Testing a 2-RDM bound against second-order perturbation theory: 6 electrons in 6 orbitals of phenylacetylene with its C2–C1–H9 angle at 95°

Phenylacetylene (C₈H₆, SMILES C#Cc1ccccc1, with its heavy atoms numbered from the left), with its C2–C1–H9 angle set to 95°. It lies in the xy plane. Bond lengths in Å: C1–C2 1.20; C1–H9 1.05. We keep 6 electrons in 6 localized RHF/6-31G orbitals, and freeze the other 48. Filled in the mean field: 1 = σ(C2–C1–H9), 2 = πz(C1–C2), 3 = σ(C1–C2). Empty: 4 = π*(C1–C2), 5 = πz*(C1–C2), 6 = σ*(C1–H9).

H = Σ h_pq E_pq + ½ Σ (pq|rs)(E_pq E_rs − δ_qr E_ps), where E_pq = a_p†a_q + b_p†b_q, and a and b annihilate up and down electrons. Our bounds are for this finite model, defined by these rounded integrals, with h_pq = h_qp, (pq|rs) = (qp|rs) = (rs|pq) and all others zero. Repulsion integrals under 12 were replaced by their mean field. All energies are in millihartree.
h11 = −2891, h22 = −2460, h33 = −2577, h44 = −2157, h55 = −2205, h66 = −2012, h13 = 98, h14 = 136, h16 = −257, h25 = −216, h34 = 62, h36 = 86, h46 = −43
(11|11) = 593, (11|22) = 396, (11|33) = 446, (11|44) = 429, (11|55) = 430, (11|66) = 588, (22|22) = 474, (22|33) = 395, (22|44) = 454, (22|55) = 468, (22|66) = 367, (33|33) = 537, (33|44) = 438, (33|55) = 455, (33|66) = 457, (44|44) = 535, (44|55) = 463, (44|66) = 391, (55|55) = 506, (55|66) = 419, (66|66) = 642
(12|12) = 16, (13|13) = 51, (14|14) = 68, (15|15) = 17, (16|16) = 136, (23|23) = 22, (24|24) = 16, (25|25) = 129, (34|34) = 101, (35|35) = 44, (36|36) = 39, (45|45) = 19, (46|46) = 21, (56|56) = 20
(11|13) = −51, (11|14) = −76, (11|25) = 55, (11|36) = −13, (22|13) = 24, (22|14) = 20, (22|16) = 59, (22|25) = −32, (22|34) = 27, (22|46) = −17, (33|13) = −22, (33|14) = −41, (33|16) = 82, (33|25) = 78, (33|34) = −78, (33|36) = −47, (33|46) = −23, (44|13) = 36, (44|14) = 35, (44|16) = 58, (44|25) = −39, (44|34) = 37, (44|46) = −17, (55|16) = 82, (55|25) = 20, (55|36) = −27, (55|46) = −27, (66|13) = −71, (66|14) = −98, (66|16) = −32, (66|25) = 87, (66|34) = −22, (66|36) = −18
(12|35) = −13, (12|56) = 12, (13|14) = 37, (13|16) = 14, (13|25) = −37, (13|34) = 17, (13|36) = 25, (14|25) = −67, (14|34) = 46, (14|46) = 12, (15|35) = −12, (15|56) = 16, (16|25) = 30, (16|34) = −35, (16|36) = −36, (16|46) = −42, (23|35) = 19, (23|45) = −13, (24|35) = −12, (25|34) = −75, (25|36) = −26, (25|46) = −18, (26|35) = −12, (26|56) = 14, (34|36) = 19, (34|46) = 14, (35|56) = −19

To see why a bound on the energy E of the lowest singlet is loose, we weaken the correlation. Let F = Σ ε_p n_p, where ε is the diagonal of the Fock matrix, and replace H by F + λ(H − F). Does the bound get the energy right to second order in λ, and which conditions make it do so? The variational 2-RDM (two-electron reduced density matrix) lower bound, or bootstrap, is a semidefinite program. Its unknowns are the one- and two-body moments (expectation values), and it minimizes ⟨H⟩ under conditions that the true state meets. The moments that it finds, the minimizer, need not be those of any state. They can be taken real, and averaged over spin rotations and the changes of orbitals' signs that leave H unchanged. We start with the sum rules ⟨N⟩ = 6, ⟨E_pq N⟩ = 6⟨E_pq⟩ and ⟨S²⟩ = 0, and with ⟨O†O⟩ ≥ 0 for every O that removes two electrons (the P condition), adds two (Q) or moves one (G). At each step we try further conditions, shortlist them by their results, and from that list keep the cheapest that gains at least three quarters as much as the best, as λ → 0 when we aim at weak coupling and otherwise at λ = 1.

For orbital 1, say, n1 = E11, m1 = 2 − n1, S1 is its spin, and z1, s1 and d1 project on zero, single and double occupation. A configuration lists the number of electrons in each orbital. The upper bound comes from a trial state, here the lowest singlet eigenvector, at −9565.500. Its main configurations, with their weights rounded down, are 222000 92.1%, 211110 1.5%, 202020 1.2%, 220200 1.2%, 112110 0.64%, 221100 0.62%. Numbers are computed in floating point unless they are called proved. Proved bounds are rounded outwards. Unproved energies and gains can be off by 1 in their last digit, as we round them so that they add up. Working uses the printed numbers, an expectation value given without working uses the unrounded moments, and a 0 may be a small number rounded.

The ε_p = h_pp + Σ_i [2(pp|ii) − (pi|pi)], summed over filled i, are −681, −442, −431, 300, 311 and 637. The mean-field determinant has ⟨H⟩ = −9482.
Second-order perturbation theory lowers the energy by λ² times the sum over excitations of a squared matrix element divided by the rise in F. That is 4(12² − (−12)·(−75) + 75²)/1484 ≈ 13.12 for 23→45, 129²/1506 ≈ 11.05 for 22→55, 4·67²/1734 ≈ 10.36 for 12→45, 136²/2636 ≈ 7.02 for 11→66, 101²/1462 ≈ 6.98 for 33→44, 2·46²/1712 ≈ 2.47 for 13→44, 4·35²/2049 ≈ 2.39 for 13→46, 68²/1962 ≈ 2.36 for 11→44 and 6.85 for the rest, which add up to 62.60.

At λ = 1, ½ and ¼, the lowest singlet's energy less the determinant's, divided by λ², is −83.500, −69.717 and −65.711. The gaps that P, Q and G leave, divided by λ², are 10.324, 6.241 and 5.244. Their limit as λ → 0 comes from another semidefinite program, for the first- and second-order changes in the moments, and is 4.650. It isn't zero, so P, Q and G get even the second-order energy wrong.

Step 1. We aim at weak coupling, and look at λ = ¼, with the lowest eigenvector there as the trial state. We show a few of the moments, rounded, in units of 10⁻⁵. We mostly pick ones that differ a lot from the trial state's, or that a test below depends on.
moment | meaning | trial state | minimizer
d6 | σ*(C1–H9) doubly occupied | 25 | 38
z1 | σ(C2–C1–H9) empty | 28 | 41
z3 | σ(C1–C2) empty | 45 | 71
m2n6 | holes in πz(C1–C2) times electrons in σ*(C1–H9) | 9 | 102
n5n6 | electrons in πz*(C1–C2) times electrons in σ*(C1–H9) | 9 | 95
S2·S3 | spin correlation of πz(C1–C2) and σ(C1–C2) | −12 | −21
E61² | a pair from σ(C2–C1–H9) to σ*(C1–H9) | −2773 | −3508
Against the trial state, the minimizer changes the terms of H that move no electrons by +0.33. Among the others, it saves most on moving a pair from σ(C2–C1–H9) to σ*(C1–H9) (−0.25), then two electrons from σ(C2–C1–H9) and πz(C1–C2) to π*(C1–C2) and πz*(C1–C2) (−0.18), then two electrons from πz(C1–C2) and σ(C1–C2) to πz*(C1–C2) and σ*(C1–H9) (−0.13).
With K = n4 + n5 + n6 electrons excited, ⟨K(K − 1)⟩/⟨K⟩ would be 1 for double excitations alone. It is 1.00 in the trial state and 1.72 in the minimizer, whose excitations come in larger bunches.

To leading order, a double excitation's probability is the square of its amplitude, the moment that moves two electrons from given filled to given empty spin orbitals. So the sum of those squares, divided by half the number of excited electrons, should be at most 1 to that order. It is 0.997 in the trial state and 1.132 in the minimizer, which gets more amplitude than it pays for in excited electrons.

To find the numbered tests, we scan thousands of simple inequalities at the minimizer, and pick a few that it breaks, favouring short ones with a large estimated gain.

(1) An odd number of electrons in π*(C1–C2) leaves a net spin. With Y = n4 − 1 and T = 2 S1 + S4 + 2 S6, Y + 2Tz is odd, so its square is at least 1, and averaging over rotations gives 3Y² + 4T² ≥ 3.
⟨Y²⟩ = ⟨1 − n4 + 2 d4⟩ = 100000 − 223 + 2(64) = 99905
⟨T²⟩ = ⟨3 s1 + ¾ s4 + 3 s6 + 4 S1·S4 + 8 S1·S6 + 4 S4·S6⟩ = 3(44) + ¾(95) + 3(13) + 4(−28) + 8(−7) + 4(−7) ≈ 46
⟨3Y² + 4T² − 3⟩ = 3(99905) + 4(46) − 300000 = −101, which is impossible. The trial state gives 233. Mixing in 101/334 ≈ 30% of the trial state would repair it, so alone it can close at most that much of the gap.

(2) The spin of σ(C1–C2) can't pair fully with πz(C1–C2) and π*(C1–C2) at once. They have spin j ≤ 1, and its product with a spin ½ is at least −(j + 1)/2. So S3·(S2 + S4) ≥ −s3.
⟨s3 + S2·S3 + S3·S4⟩ = 50 + (−21) + (−37) = −8, which is impossible. The trial state gives 25.8. So alone it can close at most 8/33.8 ≈ 24% of the gap.

Erdahl's T1 condition is ⟨O†O + OO†⟩ ≥ 0 for any sum O of products of three annihilators. The three-body terms cancel. T2 is like T1, but for products of a creator followed by two annihilators. T2′ extends T2 by letting each of its two squares add its own single annihilators, on any of the same orbitals, to O. Three sets in braces give the orbitals for each of O's three factors. Doublet or quartet limits O to that spin. We can ask that a few orbitals have a positive reduced density matrix, with only the electron numbers and spins that the other orbitals can complete. Its higher moments are new unknowns, shared with any other condition on those orbitals.
A condition's cost is its number of Lagrange multipliers: one for an equation or inequality, and r(r + 1)/2 for each spin block with r rows, which makes 2034 for P, Q and G.
Several candidates are chosen in advance, with each factor on all the filled or all the empty orbitals. They include two blocks of T2′ that we already expect, together, to get the second order right. To search for good orbitals for another condition, we estimate the gains of many choices at the λ that we look at, solve with up to three of the most promising, and list the best at that λ. Other candidates may just take the orbitals of a numbered test. In all we solve with 20 conditions, and list 13.
condition | cost | gap/λ² at 1 | at ½ | at ¼ | as λ → 0
(1) alone | 1 | 10.324 | 6.137 | 5.104 | 4.520
(2) alone | 1 | 10.324 | 6.200 | 5.190 | 4.608
T1 on {1,2,3}{4,5,6}{4,5,6} | 423 | 8.665 | 4.051 | 2.822 | 2.259
T2 on {1,2,3}†{4,5,6}{4,5,6} | 423 | 10.324 | 6.241 | 5.244 | 4.650
doublet T2 on {1,3,5}†{4,6}{1,3,5} | 666 | 9.541 | 5.014 | 3.919 | 3.388
T2′ on {1,2,3}†{4,5,6}{4,5,6} | 825 | 7.717 | 2.406 | 1.030 | 0.261
T2′ on {4,5,6}†{1,2,3}{1,2,3} | 825 | 8.531 | 3.401 | 1.933 | 1.026
density matrix of {1,3,4,6} | 860 | 5.248 | 1.878 | 1.198 | 0.911
T2 on {1,3,4,6}†{1,3}{3,4,6} | 1200 | 8.171 | 3.826 | 2.864 | 2.374
T2′ on {1,3,5}†{4,6}{1,3,5} | 1252 | 8.758 | 4.298 | 3.338 | 2.837
T2′ on {1,2,3}†{4,5,6}{4,5,6} plus T2′ on {4,5,6}†{1,2,3}{1,2,3} | 1650 | 7.462 | 2.245 | 0.903 | 0.000
T2 on {1,2,3}†{1,2,3}{4,5,6} | 1863 | 8.045 | 3.445 | 2.252 | 1.630
doublet T1 | 2485 | 2.585 | 0.852 | 0.558 | 0.474
The cheapest that gets the second order right, to these digits, is T2′ on {1,2,3}†{4,5,6}{4,5,6} plus T2′ on {4,5,6}†{1,2,3}{1,2,3}. We keep T2′ on {1,2,3}†{4,5,6}{4,5,6}.

Step 2. We aim at weak coupling, and look at λ = ¼, with the lowest eigenvector there as the trial state. The unit is now 10⁻⁶.
moment | meaning | trial state | minimizer
d5 | πz*(C1–C2) doubly occupied | 592 | 631
m2n6 | holes in πz(C1–C2) times electrons in σ*(C1–H9) | 93 | 743
n5n6 | electrons in πz*(C1–C2) times electrons in σ*(C1–H9) | 93 | 900
S3·S5 | spin correlation of σ(C1–C2) and πz*(C1–C2) | 94 | 142
E63² | a pair from σ(C1–C2) to σ*(C1–H9) | −9540 | −12907
⟨K(K − 1)⟩/⟨K⟩ is 1.54, against 1.00 in the trial state.

The ratio of squared amplitudes to excited pairs is now 0.998.

(3) W = 5 S2·S5 − 3 S3·S5 vanishes unless πz*(C1–C2) has an unpaired electron. If only orbital 2 has one too, W ≥ −15/4, and if only 3 has, W ≥ −¾. If both have, W is ½ in the quartet and −4 or 3 in the doublets. So W ≥ −4 s5.
⟨4 s5 + 5 S2·S5 − 3 S3·S5⟩ = 4(995) + 5(−778) − 3(142) = −336, which is impossible. The trial state gives 144. So alone it can close at most 336/480 ≈ 70% of the gap.

(4) The spin of πz(C1–C2) can couple to πz*(C1–C2) only while that holds one electron, and S2·S5 is −¾ in a singlet and ¼ in a triplet. So S2·S5 ≥ −¾ s5.
⟨¾ s5 + S2·S5⟩ = ¾(995) + (−778) ≈ −32, which is impossible. The trial state gives 30. So alone it can close at most 32/62 ≈ 52% of the gap.

Braces limit O to some orbitals.
We solve with 16 conditions, and list 8.
condition | cost | gap/λ² at 1 | at ½ | at ¼ | as λ → 0
(3) alone | 1 | 7.683 | 2.364 | 1.015 | 0.261
(4) alone | 1 | 7.717 | 2.397 | 1.021 | 0.252
T2 on {1,4,6} | 423 | 7.292 | 2.280 | 0.969 | 0.254
T2′ on {4,5,6}†{1,2,3}{1,2,3} | 825 | 7.462 | 2.245 | 0.903 | 0.000
quartet T2 on {1,2,3,4,6} | 1275 | 5.675 | 1.653 | 0.690 | 0.141
T2 on {1,2,3}†{1,2,3}{4,5,6} | 1863 | 6.776 | 1.895 | 0.790 | 0.253
T2′ on {1,2,3,4}†{4,5}{1,2,3} | 2011 | 6.579 | 1.944 | 0.820 | 0.255
T2 on {1,2,3,4}†{4,5}{1,2,3,5} | 2236 | 6.458 | 1.925 | 0.814 | 0.255
The cheapest that gets the second order right, to these digits, is T2′ on {4,5,6}†{1,2,3}{1,2,3}. We keep T2′ on {4,5,6}†{1,2,3}{1,2,3}.

Step 3. We aim at full strength, and look at λ = 1. The unit is now 10⁻⁴.
moment | meaning | trial state | minimizer
m1n4 | holes in σ(C2–C1–H9) times electrons in π*(C1–C2) | 255 | 401
m2m3 | holes in πz(C1–C2) times holes in σ(C1–C2) | 225 | 479
m2n6 | holes in πz(C1–C2) times electrons in σ*(C1–H9) | 38 | 267
n5n6 | electrons in πz*(C1–C2) times electrons in σ*(C1–H9) | 38 | 307
E43² | a pair from σ(C1–C2) to π*(C1–C2) | −2222 | −2549
Against the trial state, the minimizer changes the terms of H that move no electrons by +13.53. Among the others, it saves most on moving a pair from σ(C1–C2) to π*(C1–C2) (−3.30), then an electron from πz(C1–C2) to πz*(C1–C2) (−3.02), then two electrons from σ(C2–C1–H9) and πz(C1–C2) to π*(C1–C2) and πz*(C1–C2) (−2.71).
⟨K(K − 1)⟩/⟨K⟩ is 1.68, against 1.05 in the trial state.

(5) This tests the amplitude for moving an electron from σ(C1–C2) to σ*(C1–H9) with the T2 operators u = E35a2, v = E65a2 and w = E53a2, writing (u,v) for ⟨u†v + vu†⟩.
(u,u) = ⟨m2 − ½ m2m3 − ½ m2n5 + ½ m3n5 − 2 S3·S5⟩ = 654 − ½(479) − ½(1028) + ½(605) − 2(76) = 51
(v,v) = ⟨n5 − ½ m2n5 + ½ m2n6 − ½ n5n6 − 2 S5·S6⟩ = 701 − ½(1028) + ½(267) − ½(307) − 2(−21) = 209
(w,w) = ⟨2 − m2 − m3 − n5 + ½ m2m3 + ½ m2n5 + ½ m3n5 − 2 S3·S5⟩ = 20000 − 654 − 791 − 701 + ½(479) + ½(1028) + ½(605) − 2(76) = 18758
(u,v) = ⟨½ E63m2 + E53E65⟩ = ½(74) + 95 = 132
(u,w) = ⟨E53²⟩ = −1010
(v,w) = ⟨E53E56⟩ = −17
For O = 18u − 9v + w, (O,O) = 324(51) + 81(209) + 18758 − 324(132) + 36(−1010) − 18(−17) = −26611, which is impossible. The trial state gives 30626.

(6) An odd number of electrons in σ(C2–C1–H9), π*(C1–C2) and σ*(C1–H9) leaves a net spin. With Y = m1 − n4 − n6 + 1 and T = S1 + S4 + S6, Y + 2Tz is odd, so 3Y² + 4T² ≥ 3.
⟨Y²⟩ = ⟨1 + 3 m1 − n4 − n6 + 2 z1 + 2 d4 + 2 d6 − 2 m1n4 − 2 m1n6 + 2 n4n6⟩ = 10000 + 3(328) − 814 − 258 + 2(114) + 2(254) + 2(103) − 2(401) − 2(379) + 2(163) = 9620
⟨T²⟩ = ⟨¾ s1 + ¾ s4 + ¾ s6 + 2 S1·S4 + 2 S1·S6 + 2 S4·S6⟩ = ¾(101) + ¾(305) + ¾(51) + 2(−59) + 2(1) + 2(−28) ≈ 171
⟨3Y² + 4T² − 3⟩ = 3(9620) + 4(171) − 30000 = −456, which is impossible. The trial state gives 21.2.

Three-positivity is ⟨O†O⟩ ≥ 0 for every O with terms of degree one and three, with the three-body moments as new unknowns.
We solve with 11 conditions, and list 8.
condition | cost | gap/λ² at 1 | at ½ | at ¼ | as λ → 0
(6) for every choice of orbitals | 20 | 7.301 | 2.241 | 0.900 | 0.000
quartet T1 | 210 | 6.736 | 2.039 | 0.818 | 0.000
T1 on {1,2,3}{1,2,3}{4,5,6} | 423 | 6.480 | 1.769 | 0.659 | 0.000
T1 on {1,2,3}{4,5,6}{4,5,6} | 423 | 6.561 | 1.912 | 0.746 | 0.000
density matrix of {2,3,5,6} | 860 | 5.520 | 1.837 | 0.758 | 0.000
density matrix of {1,3,4,6} | 860 | 4.863 | 1.281 | 0.485 | 0.000
three-positivity on {1,4,6} | 1094 | 6.659 | 2.021 | 0.812 | 0.000
T2 on {1,2,3}†{1,2,3}{4,5,6} | 1863 | 6.525 | 1.765 | 0.667 | 0.000
We keep the density matrix of {1,3,4,6}.

Step 4. We aim at full strength, and look at λ = 1.
moment | meaning | trial state | minimizer
m2m3 | holes in πz(C1–C2) times holes in σ(C1–C2) | 225 | 482
m2n6 | holes in πz(C1–C2) times electrons in σ*(C1–H9) | 38 | 249
n5n6 | electrons in πz*(C1–C2) times electrons in σ*(C1–H9) | 38 | 254
S3·S5 | spin correlation of σ(C1–C2) and πz*(C1–C2) | 40 | 86
E43² | a pair from σ(C1–C2) to π*(C1–C2) | −2222 | −2497
Against the trial state, the minimizer changes the terms of H that move no electrons by +10.13. Among the others, it saves most on moving a pair from σ(C1–C2) to π*(C1–C2) (−2.78), then an electron from πz(C1–C2) to πz*(C1–C2) (−2.39), then a pair from πz(C1–C2) to πz*(C1–C2) (−2.13).
⟨K(K − 1)⟩/⟨K⟩ is 1.48, against 1.05 in the trial state.

(7) This tests the amplitude for moving a pair from σ(C1–C2) to πz*(C1–C2) with the T2 operators u = E35a2, v = E32a5 and w = E53a2.
(u,u) = ⟨m2 − ½ m2m3 − ½ m2n5 + ½ m3n5 − 2 S3·S5⟩ = 1
(v,v) = ⟨m2 − ½ m2m3 − ½ m2n5 + ½ m3n5 − 2 S2·S3⟩ = 376
(w,w) = ⟨2 − m2 − m3 − n5 + ½ m2m3 + ½ m2n5 + ½ m3n5 − 2 S3·S5⟩ = 18790
(u,v) = ⟨−½ m2 + ¼ m2m3 + ¼ m2n5 − ¼ m3n5 + S2·S3 − S2·S5 + S3·S5⟩ = 91
(u,w) = ⟨E53²⟩ = −874
(v,w) = ⟨−½ E53²⟩ = 437
For O = 18u − 4v + w, (O,O) = 324(1) + 16(376) + 18790 − 144(91) + 36(−874) − 8(437) = −22934, which is impossible. The trial state gives 15667.

(8) W = 3 S2·S5 − 5 S3·S5 vanishes unless πz*(C1–C2) has an unpaired electron. If only orbital 2 has one too, W ≥ −9/4, and if only 3 has, W ≥ −5/4. If both have, W is −½ in the quartet and −3 or 4 in the doublets. So W ≥ −3 s5.
⟨3 s5 + 3 S2·S5 − 5 S3·S5⟩ = 3(274) + 3(−192) − 5(86) = −184, which is impossible. The trial state gives 99. So alone it can close at most 184/283 ≈ 65% of the gap.

We solve with 7 conditions, and list 6.
condition | cost | gap/λ² at 1 | at ½ | at ¼ | as λ → 0
(8) alone | 1 | 4.774 | 1.277 | 0.485 | 0.000
T2 on {3,5}†{2}{3,5} | 46 | 4.652 | 1.246 | 0.472 | 0.000
T1 on {1,2,3}{1,2,3}{4,5,6} | 423 | 4.257 | 1.029 | 0.367 | 0.000
T2 on {1,2,3}†{1,2,3}{4,5,6} | 1863 | 4.168 | 1.008 | 0.341 | 0.000
all of T1 | 2695 | 2.166 | 0.498 | 0.147 | 0.000
T2′ on {1,2,3,4,5,6}†{2,5}{2,3,4,6} | 6156 | 2.683 | 0.613 | 0.193 | 0.000
We keep all of T1.

At λ = 1 the gap is now 2.166, and the error in the second-order energy has gone from 4.650 to 0.000. Leaving out each addition in turn would lose 0.009, 0.001, 0.280 and 2.697 at λ = 1. For comparison, P, Q and G would leave 2.555 with all of T1 at a cost of 2695, or 0.571 with all of T2′ at a cost of 30201.

For the conditions that we kept, the Lagrange multipliers write H as a constant plus terms with nonnegative expectation values (a sum-of-squares certificate, too long to print). Rounding them and the trial state, checking in exact arithmetic and rounding the result outwards proves −9567.667 ≤ E ≤ −9565.500.
Evaluating the certificate in the trial state shows where the remaining gap is, rounded so as to add up: 0.077 in P, 0.099 in Q, 1.299 in G, 0.053 in T2′ on {1,2,3}†{4,5,6}{4,5,6}, 0.020 in T2′ on {4,5,6}†{1,2,3}{1,2,3}, 0.132 in the density matrix of {1,3,4,6} and 0.486 in all of T1.